Choosing moments to bound the energy of a ring of 5 sites in the Hubbard model

The five sites have one orbital each, and the five bonds are 1–2–3–4–5 and 1–5. The Hamiltonian is H = −t Σ hᵢⱼ + U Σ nᵢ↑nᵢ↓, where hᵢⱼ = Σσ (c†ᵢσ cⱼσ + h.c.) hops along a bond. Here t = 1 and U = 6, so energies are in units of t.

E₀ is the lowest energy of this finite lattice model with four electrons. Which of 10 families of constraints raise a lower bound on it most cheaply?

Bounds are rounded outwards (lower ones down, upper ones up), and in the table of candidates, shares between 1.5% and 2% are rounded down. Unless stated otherwise, gaps and percentages come from the printed numbers.

The one-electron levels are −2, −0.618 (twice) and 1.618 (twice), so four free electrons leave an open shell, with two in the two orbitals at −0.618, at a total of −5.24. With the interaction, the best determinant found, which breaks spin symmetry with |n↑ − n↓| up to 0.90, gives E₀ ≤ −2.4262, and a numerical eigenvector of spin 1 over 100 determinants gives E₀ ≤ −3.1852. Their difference, 0.7590, serves as the correlation energy.

A ground state makes the matrix ⟨A†B⟩ positive semidefinite for A, B in any list of operators, and has ⟨A†(Σnᵢ − 4)⟩ = 0, so the least ⟨H⟩ under these conditions is a lower bound. The first list has 1, cᵢσ, nᵢ, nᵢ↑nᵢ↓, cᵢ↑cᵢ↓, the spins Sᵢ and their adjoints. Averaging over spin rotations and the 10 permutations of the sites that preserve H leaves 14 unknown moments, and the bound is −5.2361, which up to rounding is no better than dropping the interaction. No state has the optimal moments found. They make site 1 empty, single and double with probabilities p₀ = 0.200, p₁ = 0.800 and p₂ = 0.000, for which Cauchy–Schwarz limits √(⟨h₁₂⟩² + ⟨h₁₅⟩²) to √(8p₁)(√p₀ + √p₂) = 1.13, yet they have √(1.047² + 1.047²) = 1.48.

At site 1 the equations of motion are
  [c₁↑, H] = −c₂↑ − c₅↑ + 6n₁↓c₁↑,
  [n₁↓c₁↑, H] = 6n₁↓c₁↑ − (n₁↓c₂↑ − S⁻₁c₂↓ + c†₂↓c₁↑c₁↓) − (n₁↓c₅↑ − S⁻₁c₅↓ + c†₅↓c₁↑c₁↓).
They suggest some of these 10 candidates, each taken together with adjoints, spin-rotated images and i ↔ j:
- Hubbard operators: nᵢ↓cᵢ↑ on the 5 sites
- bond hops: c†ᵢσ cⱼσ′ on the 5 bonds
- bond pairs: cᵢσ cⱼσ′ on the 5 bonds
- spin-dressed electrons: Sᶻᵢcⱼ↑ + S⁻ᵢcⱼ↓ on the 5 bonds
- pair-dressed holes: c†ⱼ↓cᵢ↑cᵢ↓ on the 5 bonds
- electron triples: cᵢ↑cᵢ↓cⱼ↑ on the 5 bonds
- spin twists: Sᵢ×Sⱼ on the 5 bonds
- distant spin dressings: Sᶻᵢcₖ↑ + S⁻ᵢcₖ↓ on the 5 pairs i, k two bonds apart
- three-site operators: the spin-½ parts of c†cc, one factor per site, on the 5 connected triples
- three-site density matrices: ρ ⪰ 0 on the 5 connected triples

Each round tries every candidate left. The table gives the share of the remaining gap that it closes, and in brackets the moments that it adds. Of those that close at least 2% and a third of the round's largest share, the best per added moment is kept. A row ends when its family is kept. We stop after six rounds. Figures for sets whose bounds aren't printed use unrounded values.

candidate | round 1 | round 2 | round 3 | round 4 | round 5 | round 6
Hubbard operators | 52% (4)
bond hops | 46% (14) | 3% (13) | 1.8% (11) | 0% (8) | 0.1% (5) | 0% (5)
bond pairs | 14% (7) | 0% (6) | 0% (5) | 0% (5) | <0.1% (3) | 0.4% (3)
spin-dressed electrons | 0% (11) | 63% (12)
pair-dressed holes | 27% (10) | 0.2% (12) | 6% (16) | 5% (18) | 12% (11)
electron triples | 0% (10) | 0% (8) | 0% (7) | 0% (7) | 0% (3) | 0.1% (3)
spin twists | 0% (2) | 0% (2) | 1% (2) | 0% (2) | 0% (1) | 0% (1)
distant spin dressings | 0% (11) | 32% (12) | 26% (14)
three-site operators | 0% (42) | 7% (50) | 20% (60) | 31% (60) | 20% (47) | 25% (46)
three-site density matrices | 76% (46) | 81% (42) | 59% (35) | 54% (33)

round | added | moments | largest block | seconds for the kept set | E₀ ≥ | gap/correlation energy
1 | Hubbard operators | 18 | 6 | 0.03 | −4.1715 | 130%
2 | spin-dressed electrons | 30 | 11 | 0.04 | −3.5467 | 48%
3 | distant spin dressings | 44 | 16 | 0.05 | −3.4522 | 35%
4 | three-site density matrices | 77 | 16 | 0.07 | −3.3079 | 16%
5 | pair-dressed holes | 88 | 21 | 0.1 | −3.2933 | 14%
6 | three-site operators | 134 | 36 | 0.2 | −3.2666 | 11%

The spin-dressed electrons work together with the Hubbard operators: they raise the bound by under 0.001 in round 1, but by 0.6248 in round 2. Once the Hubbard operators are in, the gain from bond hops falls from 0.942 to 0.029. Leaving one family out of the final set multiplies its gap by 1.67 (Hubbard operators), 1.73 (spin-dressed electrons), 1.36 (distant spin dressings), 1.74 (three-site density matrices), 1.21 (pair-dressed holes) and 1.33 (three-site operators).

Here are some uncertified moments of the optima found, beside the symmetry-averaged trial state's. Spin correlations are left out where the energy needn't fix them yet.

moment | round 1 | round 2 | round 6 | trial state
⟨n₁↑n₁↓⟩ | 0.018 | 0.025 | 0.029 | 0.031
⟨h₁₂⟩ | 0.945 | 0.860 | 0.827 | 0.823
⟨S₁·S₂⟩ | – | −0.217 | −0.174 | −0.140

The mean occupations per one-electron orbital, each rounded on its own, are:

level | round 1 | round 2 | round 6 | trial state
−2.000 | 1.738 | 1.717 | 1.721 | 1.724
−0.618 | 1.097 | 1.020 | 0.979 | 0.973
1.618 | 0.034 | 0.121 | 0.160 | 0.165

With the multipliers checked in interval arithmetic, the families kept give −3.2666 ≤ E₀ ≤ −3.1852. For other values of U, here is the bracket with the first list and Hubbard operators, and the share of it that one more family closes.

U | −8 | −2 | 1 | 2 | 4 | 8 | 16
E₀ ≤ | −17.579 | −7.630 | −4.684 | −4.229 | −3.582 | −2.933 | −2.491
E₀ ≥ | −17.919 | −7.983 | −4.955 | −4.727 | −4.394 | −4.016 | −3.693
bond hops | 0% | 0% | 0% | <0.1% | 2% | 3% | <0.1%
bond pairs | 0% | 0% | 0% | 0% | 0% | 0% | 0%
spin-dressed electrons | 19% | 16% | 73% | 69% | 65% | 62% | 61%
pair-dressed holes | 14% | 6% | 1% | 1% | 0.3% | 0.1% | <0.1%
electron triples | 0% | 0% | 0% | 0% | 0% | 0.1% | 10%
spin twists | 0% | 0% | 0% | 0% | 0% | 0% | 0%
distant spin dressings | 3% | 32% | 69% | 57% | 42% | 27% | 16%
three-site operators | 10% | 11% | 9% | 8% | 7% | 6% | 4%
three-site density matrices | 66% | 54% | 74% | 74% | 77% | 84% | 90%